A one-dimensional cluster A₃BC with contact forces

The real line holds three bosons A of mass 1, one particle B of mass 1 and one particle C of mass 2. H = Σpᵢ²/2mᵢ + Σgᵢⱼδ(xᵢ − xⱼ) over ten pairs (ħ = 1), where g(AA) = −1, g(AB) = −2, g(AC) = −4 and g(BC) = 1. Is A₃BC stable, and where is the bottom E of its spectrum?

Decimal bounds, including those on the margin of stability, are rounded outwards (lower ones down, upper ones up). Percentages come from the printed bounds.

A pair of reduced mass μ has the cusp exp(−κ|x|), with κ = −μg: κ(AA) = 1 × 1/2 = 1/2, κ(AB) = 2 × 1/2 = 1, κ(AC) = 4 × 2/3 = 8/3 and κ(BC) = −1 × 2/3 = −2/3. So A₂ is bound at −½ × 1/2 × 1 = −1/4, AB is bound at −½ × 1 × 2 = −1 and AC is bound at −½ × 8/3 × 4 = −16/3.

Hall–Post: the internal kinetic energy is the sum of the pairs' relative ones with weights (mᵢ + mⱼ)/6, and each weight divides that pair's energy. Dropping the BC repulsion leaves E ≥ −3 × (1/4)/(1/3) − 3 × 1/(1/3) − 3 × (16/3)/(1/2) = −173/4 = −43.2500.

Barta: E is at least the least Hψ/ψ of any positive ψ. The product ψ of the ten cusps cancels every δ, and decays in each gap at the rate a = Σκ of the pairs spanning it. With vᵢ = −∂ᵢ ln ψ/mᵢ, the ten orderings up to reflection have
ordering | a | v | Hψ/ψ = −Σ½mv² | probability
AAABC | 14/3, 25/3, 11, 22/3 | −14/3, −11/3, −8/3, 11/3, 11/3 | −124/3 | 0.0250
AAACB | 14/3, 25/3, 11, 7/3 | −14/3, −11/3, −8/3, 13/3, 7/3 | −128/3 | 0.0786
AABAC | 14/3, 25/3, 20/3, 22/3 | −14/3, −11/3, 5/3, −2/3, 11/3 | −98/3 | 0.0413
AABCA | 14/3, 25/3, 20/3, 14/3 | −14/3, −11/3, 5/3, 1, 14/3 | −278/9 | 0.0649
AACAB | 14/3, 25/3, 5, 7/3 | −14/3, −11/3, 5/3, 8/3, 7/3 | −80/3 | 0.1730
AACBA | 14/3, 25/3, 5, 14/3 | −14/3, −11/3, 5/3, 1/3, 14/3 | −94/3 | 0.0865
ABAAC | 14/3, 5, 20/3, 22/3 | −14/3, −1/3, −5/3, −2/3, 11/3 | −26 | 0.0688
ABACA | 14/3, 5, 20/3, 14/3 | −14/3, −1/3, −5/3, 1, 14/3 | −218/9 | 0.1081
ACAAB | 14/3, 20/3, 5, 7/3 | −14/3, −1, 5/3, 8/3, 7/3 | −176/9 | 0.2162
BAAAC | 7/3, 5, 20/3, 22/3 | −7/3, −8/3, −5/3, −2/3, 11/3 | −64/3 | 0.1376
The least value, in AAACB, proves E ≥ −128/3 ≥ −42.6667. The probabilities go as 1/Πa, and averaging with their unrounded values gives E ≤ −111788/4197 ≤ −26.6352.

The v need not be a gradient. Squaring ∂ᵢ + mᵢvᵢ proves E ≥ −max Σ½mv² whenever the separation speeds of two neighbours, before and after their exchange, add up to at least −2g: 2 for AA, 4 for AB, 8 for AC and −2 for BC. The optimum rounds to this, with v reversed and negated in mirror images.
ordering | v | Σ½mv²
AAABC | −3.97, −2.97, −1.97, 3.32, 2.8 | 27.58255
AAACB | −3.93, −2.93, −1.93, 3.43, 1.95 | 27.5435
AABAC | −4.26, −3.26, 0.84, −0.45, 3.57 | 27.58655
AABCA | −4.32, −3.32, 1.45, 0.74, 4.72 | 27.58045
AACAB | −4.52, −3.52, 0.77, 3.41, 3.07 | 27.5298
AACBA | −4.35, −3.35, 1.48, 0.19, 4.53 | 27.5414
ABAAC | −4.54, −1.35, −1.45, −0.45, 3.9 | 27.57955
ABACA | −4.71, −1.07, −1.84, 1.33, 4.98 | 27.5264
ACAAB | −4.99, −1.7, 2.01, 3.01, 3.37 | 27.5686
BAAAC | −3.41, −2.6, −1.6, −0.6, 4.11 | 27.54615
In AACAB, for instance, AA has 2 × 1 = 2, AC has 4.29 + 3.71 = 8 with ACAAB, CA has 2.64 + 5.36 = 8 with AAACB and AB has −0.34 + 4.34 = 4 with AACBA. Hence E ≥ −27.58655.

For an upper bound, let the rate in a gap depend freely on the two groups that it separates: a = 4.6 for A–A₂BC, 2.9 for B–A₃C, 7.6 for C–A₃B, 8 for A₂–ABC, 5.7 for AB–A₂C, 7.3 for AC–A₂B and 10.1 for BC–A₃.
ordering | probability | v | Σ½mv² | contacts Σga
AAABC | 0.0355 | −4.6, −3.4, −2.1, 2.5, 3.8 | 36.13 | −4.6 − 8 − 20.2 + 7.6 = −25.2
AAACB | 0.0930 | −4.6, −3.4, −2.1, 3.6, 2.9 | 35.73 | −4.6 − 8 − 40.4 + 2.9 = −50.1
AABAC | 0.0491 | −4.6, −3.4, 0.7, −0.3, 3.8 | 31.09 | −4.6 − 16 − 14.6 − 30.4 = −65.6
AABCA | 0.0811 | −4.6, −3.4, 0.7, 1.35, 4.6 | 29.01 | −4.6 − 16 + 7.3 − 18.4 = −31.7
AACAB | 0.1648 | −4.6, −3.4, 1.15, 2.8, 2.9 | 25.81 | −4.6 − 32 − 22.8 − 5.8 = −65.2
AACBA | 0.1039 | −4.6, −3.4, 1.15, 1.1, 4.6 | 28.87 | −4.6 − 32 + 5.7 − 9.2 = −40.1
ABAAC | 0.0689 | −4.6, −1.1, −1.6, −0.3, 3.8 | 26.95 | −9.2 − 11.4 − 7.3 − 30.4 = −58.3
ABACA | 0.1138 | −4.6, −1.1, −1.6, 1.35, 4.6 | 24.87 | −9.2 − 11.4 − 29.2 − 18.4 = −68.2
ACAAB | 0.1806 | −4.6, −1.35, 1.6, 2.8, 2.9 | 21.81 | −18.4 − 29.2 − 5.7 − 5.8 = −59.1
BAAAC | 0.1093 | −2.9, −2.8, −1.6, −0.3, 3.8 | 23.89 | −5.8 − 5.7 − 7.3 − 30.4 = −49.2
The unrounded entries give E ≤ −27.1136, and sums of 3, 8 and 24 such functions, with identical particles told apart and then symmetrized, give −27.1493, −27.2690 and −27.2954 (2.7 s).

Against E ≤ −27.2954, relative gaps are 58% for Hall–Post, 56% for Barta and 0.94% for the unrounded v, whose bound is −27.5530 (70 ms). Dropping the BC repulsion lowers that to −29.255. Uncertified, the optimum's multipliers (and the trial state) give probability 0.155 (0.172) to ACAAB, 0.161 (0.169) to AACAB and 0.110 (0.113) to ABACA, the trial state's three likeliest orderings, while ⟨δ⟩ is 2.11 (2.12) for AA, 1.84 (1.82) for AB, 3.27 (3.24) for AC and 1.50 (1.62) for BC.

The same bound on the fragments gives thresholds of at least −21.8474 for B + A₃C, at least −15.2723 for A + A₂BC, at least −13.5429 for AB + A₂C, at least −8.2062 for AC + A₂B, at least −6.3176 for A₂ + ABC, at least −5.8600 for C + A₃B and −1 for BC + A₃. So A₃BC is stable, by at least 5.4480, or about 20% of |E|.